Moment hierarchy for the spin-1/2 Heisenberg model on a bond-depleted checkerboard lattice, J = (1, 1, 0.2)

Spins 1/2 sit on an infinite checkerboard lattice with 1/6 of its bonds removed. Its 2D cell has four sites (A1 to A4), and A2(0,1) is A2 shifted by (0,1) cells. Each cell's ten bonds form three symmetry classes:
class 1, J₁ = 1: A1–A2(0,1), A1–A3(1,0), A2–A4(1,0), A3–A4(0,1) (making squares)
class 2, J₂ = 1: A1–A2, A1–A3, A2–A4, A3–A4 (making squares)
class 3, J₃ = 0.2: A1–A4, A2–A3 (making dimers)
H = Σ J Sᵢ·Sⱼ counts each bond once, with ħ = 1. Bound the ground-state energy per site, e.

Bounds and proved ranges are rounded outwards (lower ends down, upper ends up), and a tiny safety margin can shift even round values. Gaps and percentages come from the printed numbers.

Let c₁, c₂, c₃ be the means of ⟨S·S⟩ over each class. Then e = c₁ + c₂ + 0.1 c₃. Squares give a first bound. Their four-spin terms cancel by S×S = iS, and an unbonded pair is given its extreme S·S.
Let S be A1's spin, and L₁ the sum over A2(0,1), A3(1,0), L₂ the sum over A2, A3 and L₃ the spin of A4. For U = −3S − 0.5 L₁ − 0.5 L₂ + iS×(L₁ + L₂) and V = 1.5 + S·(L₁ + L₂),
  0 ≤ U†·U + V² = 9 + 10S·L₁ + 10S·L₂ + L₁² + 2L₁·L₂ + L₂².
On average S·L₁ = 2c₁, S·L₂ = 2c₂, L₁² ≤ 2, L₁·L₂ ≤ 1 and L₂² = 1.5 + 2c₃, so 20c₁ + 20c₂ + 2c₃ ≥ −14.5.
Multiplying by 0.05 gives e ≥ −0.7250.

Any state bounds e from above. These repeat a unit along the given cell vectors, perhaps with commuting or disjoint gates on top, so that interval arithmetic can evaluate them on the infinite lattice.
optimized unit | repeated by | e ≤
four unentangled spins | (1,0) (0,1) | −0.475 + 10⁻⁶
four spins with 10 commuting gates exp(−iθSᶻSᶻ), one a bond, in local axes | (1,0) (0,1) | −0.6180
one 16-site cluster | (2,0) (0,2) | −0.6017
one 16-site cluster joined by three 4-site gates | (2,0) (0,2) | −0.6419

The matrix ⟨P†Q⟩ over any list of operators is positive semidefinite in every state. A ground state averaged over symmetries keeps its energy, so entries can be equated under translations and 8 point operations, and many vanish or coincide by spin symmetries and time reversal. Optimizing over the remaining entries, or moments, is a semidefinite program, whose dual certificate is verified in interval arithmetic. The list is centred on A1, with 1 included, and reach is the sum of an operator's sites' distances from the centre, in bonds. For example, with A1, A2(0,1), A2 as sites 0 to 2, the matrix's real part, summed over components, includes
P \ Q | S₀ | S₁ | S₂ | iS₀×S₁ | iS₀×S₂
S₀ | 3/4 | c₁ | c₂ | −c₁ | −c₂
S₁ | c₁ | 3/4 | ⟨S₁·S₂⟩ | c₁ | 0
S₂ | c₂ | ⟨S₁·S₂⟩ | 3/4 | 0 | c₂
iS₀×S₁ | −c₁ | c₁ | 0 | 3/8 − (1/2)c₁ | (1/2)⟨S₁·S₂⟩
iS₀×S₂ | −c₂ | 0 | c₂ | (1/2)⟨S₁·S₂⟩ | 3/8 − (1/2)c₂

rung | operators added (how many) | moments | e ≥ | relative gap to −0.6419 | uncertified c₁, c₂, c₃ | seconds
1 | Sᵢ to reach 1 (6) | 7 | −1.4251 | 122% | −0.75, −0.75, 0.75 | <0.1
2 | Sᵢ to reach 4 (54) | 69 | −1.4251 | 122% | −0.75, −0.75, 0.75 | <0.1
3 | Sᵢ·Sⱼ on bonds to reach 4 (30) | 135 | −0.8859 | 38% | −0.50, −0.41, 0.22 | <0.1
4 | Sᵢ×Sⱼ on bonds to reach 6 (64) | 442 | −0.6865 | 6.9% | −0.36, −0.35, 0.20 | 0.2
5 | rank-2 SᵢSⱼ on bonds to reach 4 (30) | 442 | −0.6865 | 6.9% | −0.36, −0.35, 0.20 | 0.2
6 | products of spins two steps apart to reach 2 (54) | 1010 | −0.6778 | 5.6% | −0.36, −0.34, 0.19 | 0.7
7 | three-spin products to reach 2 (40) | 1356 | −0.6747 | 5.1% | −0.36, −0.34, 0.19 | 1
8 | Sᵢ to reach 6 (113); Sᵢ·Sⱼ on bonds to reach 5 (55); Sᵢ×Sⱼ on bonds to reach 8 (112); rank-2 SᵢSⱼ on bonds to reach 5 (55); products of spins two steps apart to reach 3 (102); three-spin products to reach 4 (160) | 4496 | −0.6683 | 4.1% | −0.35, −0.33, 0.19 | 24
Rank 2 is the symmetric traceless part of the tensor product, and pairs two steps apart get all three products. Three-spin products live on connected triples, as Sᵢ(Sⱼ·Sₖ) and Sᵢ·(Sⱼ×Sₖ). The levels of a three-arm star require c₁ + 2c₂ ≥ −1.25, but rungs 1, 2 and 3 have −2.25, −2.25 and −1.32. Rung 4 has −1.06.

Starting from rung 7's −0.6747, each group of operators is either dropped or extended by one shell, and the extensions' gains were used to choose rung 8:
operators | e ≥ if dropped | next reach (how many) | moments | e ≥ if extended
Sᵢ | −0.6918 | 5 (81) | 1718 | −0.6738
Sᵢ·Sⱼ on bonds | −0.6748 | 5 (55) | 1515 | −0.6746
Sᵢ×Sⱼ on bonds | −0.6905 | 7 (101) | 1812 | −0.6729
rank-2 SᵢSⱼ on bonds | −0.6747 | 5 (55) | 1515 | −0.6747
products of spins two steps apart | −0.6785 | 3 (102) | 1568 | −0.6740
three-spin products | −0.6778 | 3 (100) | 1615 | −0.6724
Dropping Sᵢ costs most, 0.0171 or 52% of that rung's gap. Of the extensions that were run, that of three-spin products gains most, 0.0023 or 7.0% of that rung's gap. Adding Sᵢ·Sⱼ on bonds gained 0.5392 at first, but only 0.0001 of that is lost by dropping them now.

Rung 8 raises the −0.7250 worked out above to −0.6683, with a separate certificate that isn't printed. So −0.6683 ≤ e ≤ −0.6419, which is 0.1669 to 0.1933 below the unentangled state's −0.475. Diagonalizing 20 sites with periods (2,−1) (1,2) gives an uncertified −0.6696, which the lower bound rules out for the infinite lattice. Minimizing and maximizing a mean under rung 7 and e ≤ −0.6419 bounds it too.
symmetry-averaged mean | rung 8, uncertified | best trial state | proved range
c₁ | −0.354 | −0.339 | −0.445 to −0.237
c₂ | −0.333 | −0.323 | −0.428 to −0.207
c₃ | 0.189 | 0.196 | 0.038 to 0.246
S·S on A1–A4(1,0) (2 steps) | 0.201 | not run | 0.123 to 0.240
S·S on A1–A4(1,1) (2 steps) | 0.209 | not run | ≥ 0.084
S·S on A1–A2(1,1) (3 steps) | −0.171 | not run | −0.276 to −0.028
S·S on A1–A1(1,1) (3 steps) | 0.148 | not run | not run
S·S on A1–A4(1,−1) (4 steps) | 0.151 | not run | not run

At other values of J₂, rung 7 and a state with commuting gates, its repeating unit and angles chosen afresh for each row, give these bounds, beside the rung's uncertified means:
J₂ | e ≥ | e ≤ | relative gap | c₁ | c₂ | c₃ | S·S on A1–A4(1,0)
0.25 | −0.5097 | −0.4288 | 19% | −0.49 | −0.07 | −0.03 | 0.06
0.5 | −0.5392 | −0.4796 | 12% | −0.46 | −0.18 | 0.06 | 0.14
0.75 | −0.5974 | −0.5435 | 9.9% | −0.40 | −0.28 | 0.15 | 0.19
1.25 | −0.7635 | −0.7000 | 9.1% | −0.32 | −0.37 | 0.21 | 0.20
1.5 | −0.8603 | −0.7872 | 9.3% | −0.28 | −0.40 | 0.22 | 0.19
2 | −1.0701 | −0.9708 | 10% | −0.22 | −0.44 | 0.23 | 0.16